A bulk donor with uniaxial chiral spin–orbit coupling, in a Zeeman field

In effective atomic units, H = ½p² + 1.5(σ_xp_x + σ_yp_y) + 0.2σ_zp_z − 0.2σ_z − 1/r, with Pauli matrices σ. Enclose E, the lowest level with J_z = L_z + σ_z/2 = 3/2, in the 3D continuum.

Bounds, including intermediate ones, are rounded outwards (lower ones down, upper ones up). Gaps and percentages come from the printed numbers.

Without the attraction, H₀ has the lowest band ½p² − √((1.5p_x)² + (1.5p_y)² + (0.2p_z − 0.2)²). At its minimum the spin makes an angle with the field whose cosine is 20/221, and the energy is E₀ = −1.5²/2 − 0.2²/4.42 ≈ −1.13405.

Absorbing the coupling into a matrix gauge field costs at most (0.04 + 2.25 + 2.25)/2, so the diamagnetic inequality gives E ≥ −0.5 − 2.27 − 0.2 = −2.97. Giving 0.125p² to the attraction puts its lowest level in this sector, n = 2, at −0.125/0.25. Then the band of H₀ − 0.125p² starts at −1.5²/1.5 − 0.75·0.2²/4.42 = −333/221. Together, E ≥ −2.0068. From above, the trial function r e^(−λr) with nℓ, m, spin = 2p, 1, ↑ has ⟨H⟩ = 0.5λ² − 0.5λ − 0.2, and λ = 0.5 gives E ≤ −0.325.

To prove E ≥ ε, show that H − ε has no negative eigenvalue. For a share t of the kinetic energy, write H − ε = [t(p² + λ²)/2 − 1/r] + W. The bracket is diagonal in the Sturmians, which are Coulomb functions with the common exponent λ and ⟨1/r⟩ = 1, here times i^ℓ. Its entries are tλn − 1, with n = radial nodes + ℓ + 1, so only the first few are negative. If W ≥ 0, then W ≥ WP(PWP)⁻¹PW for any projector P (Aronszajn), and with P on a few Sturmians that leaves a finite matrix. For one function φ, with w = ⟨s, Wφ⟩ on each Sturmian s, the determinant changes sign, so that one negative eigenvalue is lifted, if ⟨φ, Wφ⟩ + Σw²/(tλn − 1) < 0. Sturmians left out of a table have w = 0.

Take t = 0.21, λ = 2 and ε = −1.86. Then the band of H₀ − 0.105p² starts at −1.5²/1.58 − 0.79·0.2²/4.42 ≥ −1.43120. That is at least ε + tλ²/2 = −1.44, so W ≥ 0. For the single Sturmian φ with nℓ, m, spin = 2p, 1, ↑,
  Wφ = [3.16/r − 0.14 + 1.5(σ_xp_x + σ_yp_y) + 0.2σ_zp_z − 0.2σ_z]φ.
The table has each operator's element between s and φ at λ = 1. By scaling, w is their sum with the weights −0.14/2 = −0.07, 1.5, 0.2 and −0.2/2 = −0.1, plus 3.16 for s = φ.
s (nℓ, m, spin) | overlap | σ_xp_x + σ_yp_y | σ_zp_z | σ_z | w | tλn − 1 | w²/(tλn − 1)
2p, 1, ↑ | 2 | 0 | 0 | 2 | 2.820 | −0.16 | −49.70
3p, 1, ↑ | −1 | 0 | 0 | −1 | 0.1700 | 0.26 | 0.1112
3d, 2, ↓ | 0 | −2 | 0 | 0 | −3.000 | 0.26 | 34.62
3d, 1, ↑ | 0 | 0 | 1 | 0 | 0.2000 | 0.26 | 0.1538
The last column and ⟨φ, Wφ⟩ = 2.820 add up to −12 < 0. That lifts the bracket's only negative entry, so E ≥ −1.86.

A mixture φ = Σ c·s does better, at t = 0.17, λ = 2 and ε = −1.76. Then the band of H₀ − 0.085p² starts at −1.5²/1.66 − 0.83·0.2²/4.42 ≥ −1.36294. That covers ε + tλ²/2 = −1.42. With ⟨X⟩ for ⟨s, Xφ⟩ at λ = 2,
  w = ⟨s, Wφ⟩ = 1.66·n·c − 0.24⟨1⟩ + 1.5⟨σ_xp_x + σ_yp_y⟩ + 0.2⟨σ_zp_z⟩ − 0.2⟨σ_z⟩.
s (nℓ, m, spin) | c | ⟨1⟩ | ⟨σ_xp_x + σ_yp_y⟩ | ⟨σ_zp_z⟩ | ⟨σ_z⟩ | w | tλn − 1 | w²/(tλn − 1)
2p, 1, ↑ | 20 | 20.50 | −24.00 | −1.000 | 20.50 | 21.18 | −0.32 | −1402
3p, 1, ↑ | −1 | −11.50 | 0 | 0 | −11.50 | 0.08000 | 0.02 | 0.32
3d, 2, ↓ | 12 | 18.00 | −40.00 | 0 | −18.00 | −0.9600 | 0.02 | 46.08
3d, 1, ↑ | −1 | −1.500 | 0 | 20.00 | −1.500 | −0.3200 | 0.02 | 5.120
4p, 1, ↑ | 0 | 0.7906 | 7.589 | 0.3162 | 0.7906 | 11.10 | 0.36 | 342.3
4d, 2, ↓ | 0 | −7.3485 | 2.4495 | 0 | 7.3485 | 3.968 | 0.36 | 43.74
4d, 1, ↑ | 0 | 0.61237 | 0 | −1.2247 | 0.61237 | −0.5144 | 0.36 | 0.74
4f, 2, ↓ | 0 | 0 | 2.4495 | −14.697 | 0 | 0.7349 | 0.36 | 1.5
4f, 1, ↑ | 0 | 0 | 9.295 | −1.549 | 0 | 13.63 | 0.36 | 516.0
Here Σ cw = 412.3 and the last column sums to −446.2. Their total is negative, so E ≥ −1.76.

Now P takes all Sturmians with n ≤ N. The upper bound is Rayleigh–Ritz's in the same shells, with its own λ, and both are checked in interval arithmetic.
N | functions | λ | t | lower | upper | gap/binding | seconds, given λ
2 | 1 | 1.9 | 0.22 | −1.85 | −0.3 | 3.4 | 0.01
3 | 4 | 1.8 | 0.193 | −1.72 | −1.38 | 0.75 | 0.01
4 | 9 | 1.8 | 0.175 | −1.660 | −1.48 | 0.39 | 0.01
6 | 25 | 1.8 | 0.159 | −1.604 | −1.573 | 0.068 | 0.01
8 | 49 | 1.8 | 0.155 | −1.5922 | −1.5874 | 0.011 | 0.02
11 | 100 | 1.8 | 0.155 | −1.590123 | −1.58991 | 4.7e-4 | 0.03
15 | 196 | 1.8 | 0.154 | −1.5900367 | −1.5900336 | 6.8e-6 | 0.07
21 | 400 | 1.8 | 0.15 | −1.5900353938 | −1.5900353889 | 1.1e-8 | 0.2
With E₀ = −2005/1768, the binding energy obeys 0.4559856151 ≤ E₀ − E ≤ 0.4559856201, and relative gaps use its lower end. The earlier lower bounds fall short of the best upper one by 303% (diamagnetic inequality), 91% (shared kinetic energy), 59% (one-function projection) and 37% (mixture).

Perturbation theory from −1/8 adds −0.2 at first order, and −4.52 (ℓ = 2) at second order. Its total, −4.85, is below the best lower bound by 715% of the binding energy.

Keeping only the lowest angular momenta, at N = 11 and the same λ, with t searched afresh:
max ℓ | its weight in ψ at N = 21 (uncertified) | lower | upper
1 | 0.4501 | −1.85 | −0.3
2 | 0.3832 | −1.71 | −1.46
3 | 0.0939 | −1.650 | −1.523
4 | 0.0481 | −1.614 | −1.572
5 | 0.0151 | −1.5998 | −1.5814

The best Ritz function's moments (uncertified), with the first trial's in brackets, are ⟨1/r⟩ ≈ 0.647 (0.250), ⟨r⟩ ≈ 1.88 (5.00), ⟨σ_xp_x + σ_yp_y⟩ ≈ −1.65 (0), ⟨σ_zp_z⟩ ≈ −0.0165 (0) and ⟨σ_z⟩ ≈ 0.125 (1.00).

Other levels, bounded the same way:
sector | level | lower | upper | level − E ≥ | ≤
J_z = 1/2 | 1 | −2.00656 | −2.00654 | −0.41653 | −0.41650
J_z = −1/2 | 1 | −1.94875 | −1.94873 | −0.35872 | −0.35869
J_z = −3/2 | 1 | −1.57437 | −1.57436 | 0.01566 | 0.01568

The sector's lowest level of H + gσ_z is concave in g, and its slope is the mean ⟨σ_z⟩. So the chords between lower bounds at ±g and E ≤ −1.5900353889 enclose that mean.
g | lower at g | lower at −g | mean ≥ | ≤
0.06 | −1.5833129574 | −1.5982938360 | 0.112 | 0.138
0.006 | −1.5892939621 | −1.5907921863 | 0.1235 | 0.1262
0.0006 | −1.5899605593 | −1.5901103819 | 0.12471 | 0.12499